Is there a bond in the 2pπu state of an electron and the charges 0.8 and 0.8?

An electron in ℝ³ has H = −½Δ − 0.8/r_A − 0.8/r_B in atomic units, with A and B fixed R apart. In ξ = (r_A+r_B)/R and η = (r_B−r_A)/R, the level that becomes 2p in the united atom, 2pπu, has axial angular momentum m = 1, no node in ξ and no node in η. With its energy E(R), does W = E + 0.64/R have a well, or dip under its limit at infinite R?

Bounds are rounded outwards (lower ones down, upper ones up), with the well's depth and R²E rounded down, distances after "good to" up, and chords' coefficients to the nearest. The percentage comes from the printed numbers.

At large R, 2pπu becomes the symmetric pair of n = 2 parabolic states with n₁ = 0, n₂ = 0, at −2/25. There W ≈ −2/25 − 4/(25R) + 15/(2R³) (uncertified), which attracts at long range through the charges 0.8 and −0.2 of the fragments.

With E = −2p²/R², 2r_Ar_B(H−E) is the sum of X = −∂(ξ²−1)∂ + 1/(ξ²−1) + p²(ξ²−1) − 1.6Rξ on ξ > 1 and Y = −∂(1−η²)∂ + 1/(1−η²) + p²(1−η²) on |η| < 1. X's lowest eigenvalue α and Y's lowest β grow with p and cancel at the level, so 2pπu lies above a trial energy exactly when α + β > 0 there. On Laguerre and Legendre series, X and Y are diagonal plus a sum of squares. Dropping the squares beyond a cut gives exact floors under α and β, and zeroing the coefficients beyond it gives ceilings.
An uncertified scan of the curve suggests three distances, and their energies the trial value W = −0.104, where p² = 0.32R + 0.052R²:
R = 6, p² ≈ 3.7920: α ≥ −4.90 and β ≥ 4.96, so α + β ≥ 0.06.
R = 8, p² ≈ 5.8880: α ≤ −6.56 and β ≤ 6.53, so α + β ≤ −0.03.
R = 10, p² ≈ 8.4000: α ≥ −8.2 and β ≥ 8.3, so α + β ≥ 0.1.
So W is under −0.104 at 8 but above it at 6 and 10, and has a minimum between. Shorter cuts at N Laguerre and L Legendre terms of the right parity show how many that takes:
N | L | W(6) ≥ | W(8) ≤ | W(10) ≥ | well? | time
2 | 2 | −0.1029 | −0.1045 | −0.1058 | undecided | 8 ms
2 | 3 | −0.1026 | −0.1045 | −0.1022 | yes | 7 ms

Closer triples narrow it. W(7.4) is at least 5.9×10⁻⁵ under W(7.2) and 9.6×10⁻⁸ under W(7.6). W(7.5) is at least 2.3×10⁻⁷ under W(7.48) and 3.1×10⁻⁷ under W(7.52). W(7.498) is at least 4.3×10⁻⁹ under W(7.496) and 1.2×10⁻⁹ under W(7.5). So a minimum lies within 0.002 of 7.498, where W ≤ −0.10474.

Here are more enclosures along 2pπu. The kinetic energy T, and W's slope, which the virial theorem gives as −(W+T)/R from unrounded values, are uncertified.
R | E | W + 2/25 | T | slope
4.5 | [−0.2332, −0.2331] | [−0.0110, −0.0108] | 0.153 | −0.014
6 | [−0.2092, −0.2091] | [−0.0226, −0.0224] | 0.124 | −0.0036
7.4 | [−0.1913, −0.1912] | [−0.0249, −0.0247] | 0.106 | −0.0001
9.4 | [−0.1712, −0.1711] | [−0.0232, −0.0230] | 0.0891 | 0.0015
12 | [−0.1520, −0.1519] | [−0.0187, −0.0185] | 0.0776 | 0.0017
19 | [−0.1233, −0.1232] | [−0.0097, −0.0095] | 0.0745 | 0.00079
25 | [−0.1121, −0.1120] | [−0.0065, −0.0064] | 0.0785 | 0.00032

To cover the gaps between these points, note that the product RE falls as R grows, with slope −T. So a floor under E at R keeps W ≥ −0.125 inwards as far as (RE + 0.64)/(−0.125):
E(25) ≥ −0.113 gives RW ≥ −2.185, good to 17.5.
E(17.5) ≥ −0.128 gives RW ≥ −1.6, good to 12.8.
E(12.8) ≥ −0.148 gives RW ≥ −1.2544, good to 10.1.
E(10.1) ≥ −0.166 gives RW ≥ −1.0366, good to 8.3.
E(8.3) ≥ −0.182 gives RW ≥ −0.8706, good to 7.
E(7) ≥ −0.196 gives RW ≥ −0.732, good to 5.9.
E(5.9) ≥ −0.211 gives RW ≥ −0.6049, good to 4.9.
E(4.9) ≥ −0.227 gives RW ≥ −0.4723, good to 3.8.
E(3.8) ≥ −0.247 gives RW ≥ −0.2986, good to 2.4.
E(2.4) ≥ −0.277 gives RW ≥ −0.0248, good to 0.2.
E(0.8) ≥ −0.313 gives RW ≥ 0.3896, good to 0.
That is 11 steps. W ≥ −0.109 takes 25 steps (0.2 s). W ≥ −0.1054 takes 66 steps (0.4 s).

As the lowest level of its symmetry, 2pπu also has a concave R²E, since in lengths scaled by R it is the minimum of expectation values that are linear in R. So its chords are floors. W ≥ −0.109 takes 6 chords, among them (coefficients rounded)
2 to 5: R²E from −1.145 to −5.62, so W ≥ 1.83833/R² − 0.851667/R ≥ −0.0987
5 to 7: R²E from −5.62 to −9.61, so W ≥ 4.355/R² − 1.355/R ≥ −0.1054
7 to 10: R²E from −9.61 to −16.61, so W ≥ 6.72333/R² − 1.69333/R ≥ −0.1067
10 to 15: R²E from −16.61 to −30.72, so W ≥ 11.61/R² − 2.182/R ≥ −0.1026
15 to 25: R²E from −30.72 to −70.04, so W ≥ 28.26/R² − 3.292/R ≥ −0.0959
The closer floor −0.1048 takes 10 chords.

So the least W for R ≤ 25 is in [−0.1048, −0.10474], a gap of 0.24% of the depth 0.0247 that comes next. 2pπu is bound by at least 0.0247 hartree (0.67 eV) against −2/25. Multiplying both charges by t, at R/t, multiplies E by t² and the repulsion by t³, so it stays bound for t < 1 + 0.0247×7.498/0.64, which is at least 1.28.